Bounds on the addition energy of an open sawtooth chain of 4 triangles in the Hubbard model

The nine sites have one orbital each, and the 12 bonds are 1–2–3–4–5, 1–6, 2–6, 2–7, 3–7, 3–8, 4–8, 4–9 and 5–9. The Hamiltonian is H = −t Σ hᵢⱼ + U Σ nᵢ↑nᵢ↓, where hᵢⱼ = Σσ (c†ᵢσ cⱼσ + h.c.) hops along a bond. Here t = 1 and U = 6, so energies are in units of t.

E(N) is the lowest energy of this finite lattice model with N electrons and any spin. We bound Δ = E(11) + E(9) − 2E(10).

Bounds are rounded outwards (lower ones down, upper ones up). Differences and percentages come from the printed numbers.

The one-electron levels are −2.9474, −2.1701, −1.1593, −0.3111, 1 (twice), 1.2859, 1.4812 and 1.8208, so 10 free electrons leave an open shell, with two in the two orbitals at 1.

energy | N = 9 | N = 10 | N = 11 | second difference
free electrons | −12.1758 | −11.1758 | −10.1758 | 0.0000
least interaction energy | 0 | 6 | 12 | 0
best determinant found (upper bounds) | −2.710 | 1.625 | 6.299 | 0.339
Lanczos vector (upper bounds) | −3.804 | 0.483 | 5.482 | 0.712

The Lanczos vectors have spins 1/2, 0 and 1/2. To prove Δ > 0, lower bounds on E(9) and E(11) must add up to more than 2×(0.483) = 0.966. For each N we minimize ⟨H⟩ over moments for which ⟨A†B⟩ is a positive semidefinite matrix and ⟨A†(Σnᵢ − N)⟩ = 0, averaging over the eight permutations of the sites that preserve H, and verify the dual solution in interval arithmetic. For N = 9 and 11 every multiplet has a member with total Sᶻ = ½, so that is fixed too. Rung 0 draws A and B from 1, cᵢσ, nᵢ, nᵢ↑nᵢ↓, cᵢ↑cᵢ↓ and the spins Sᵢ, and each later rung adds a family, all together with adjoints, spin-rotated images and i ↔ j.

rung | added | most moments | seconds | E(9) ≥ | E(10) ≥ | E(11) ≥ | Δ ≥ | Δ ≤
0 | – | 169 | 0.2 | −11.965 | −4.965 | 2.035 | −10.896 | 11.608
1 | nᵢ↓cᵢ↑ on the 9 sites | 239 | 0.2 | −5.636 | −1.463 | 3.758 | −2.844 | 4.604
2 | Sᶻᵢcⱼ↑ + S⁻ᵢcⱼ↓ on the 12 bonds | 587 | 0.7 | −4.401 | −0.134 | 5.044 | −0.323 | 1.946
3 | Sᶻᵢcₖ↑ + S⁻ᵢcₖ↓ on the 12 pairs i, k two bonds apart | 1145 | 2.5 | −4.259 | −0.063 | 5.158 | −0.067 | 1.804
4 | three-site density matrices, ρ ⪰ 0 on the 16 connected triples | 1871 | 11 | −4.121 | 0.198 | 5.290 | 0.203 | 1.282
5 | S⁺ᵢcⱼ↓ on the 12 bonds | 2413 | 27 | −4.106 | 0.198 | 5.299 | 0.227 | 1.282
6 | c†ᵢσ cⱼσ′ and cᵢσ cⱼσ′ on the 12 bonds | 2696 | 31 | −4.065 | 0.209 | 5.308 | 0.277 | 1.260
7 | nᵢcⱼ↑ on the 12 bonds | 3372 | 63 | −4.038 | 0.237 | 5.336 | 0.332 | 1.204

Rung 4 is the first to prove Δ > 0. By the last, 10 electrons are favoured over both 9 and 11 for every chemical potential between 0.483 + 4.038 = 4.521 and 5.336 − 0.483 = 4.853. The last brackets on the three energies are 0.234, 0.246 and 0.146 wide, which makes that on Δ 0.872 wide, or 122% of the trial states' |Δ|.

Rung 6 gives these bounds when it is told less about the sector.

rung 6 with | E(9) ≥ | E(10) ≥ | E(11) ≥ | Δ ≥ | Δ ≤
no condition on Sᶻ | −4.078 | 0.209 | 5.293 | 0.249 | 1.260
only ⟨Σnᵢ⟩ = N | −4.079 | 0.209 | 5.293 | 0.248 | 1.260

These are some of the last rung's uncertified moments, with the symmetry-averaged trial states' in brackets.

moment | N = 9 | N = 10 | N = 11
⟨n₁⟩ | 1.006 (1.007) | 1.113 (1.116) | 1.243 (1.238)
⟨n₂⟩ | 0.985 (0.990) | 1.093 (1.084) | 1.208 (1.202)
⟨n₃⟩ | 0.985 (0.995) | 1.103 (1.100) | 1.226 (1.251)
⟨n₇⟩ | 1.010 (0.998) | 1.129 (1.133) | 1.194 (1.197)
Σ⟨nᵢ↑nᵢ↓⟩ | 0.612 (0.586) | 1.373 (1.389) | 2.190 (2.201)

Around other electron numbers, rung 5 gives:

N | E(N) ≥ | E(N) ≤ | Δ ≥ | trial Δ | Δ ≤
6 | −9.114 | −9.038 | – | – | –
7 | −8.418 | −8.354 | 0.655 | 0.838 | 0.966
8 | −6.939 | −6.832 | 1.140 | 1.506 | 1.720
9 | −4.106 | −3.804 | 0.867 | 1.259 | 1.863
10 | 0.198 | 0.483 | 0.227 | 0.712 | 1.282
11 | 5.299 | 5.482 | 0.328 | 0.743 | 1.109
12 | 11.094 | 11.224 | 0.254 | 0.447 | 0.707
13 | 17.403 | 17.413 | 0.666 | 0.811 | 0.831
14 | 24.398 | 24.413 | – | – | –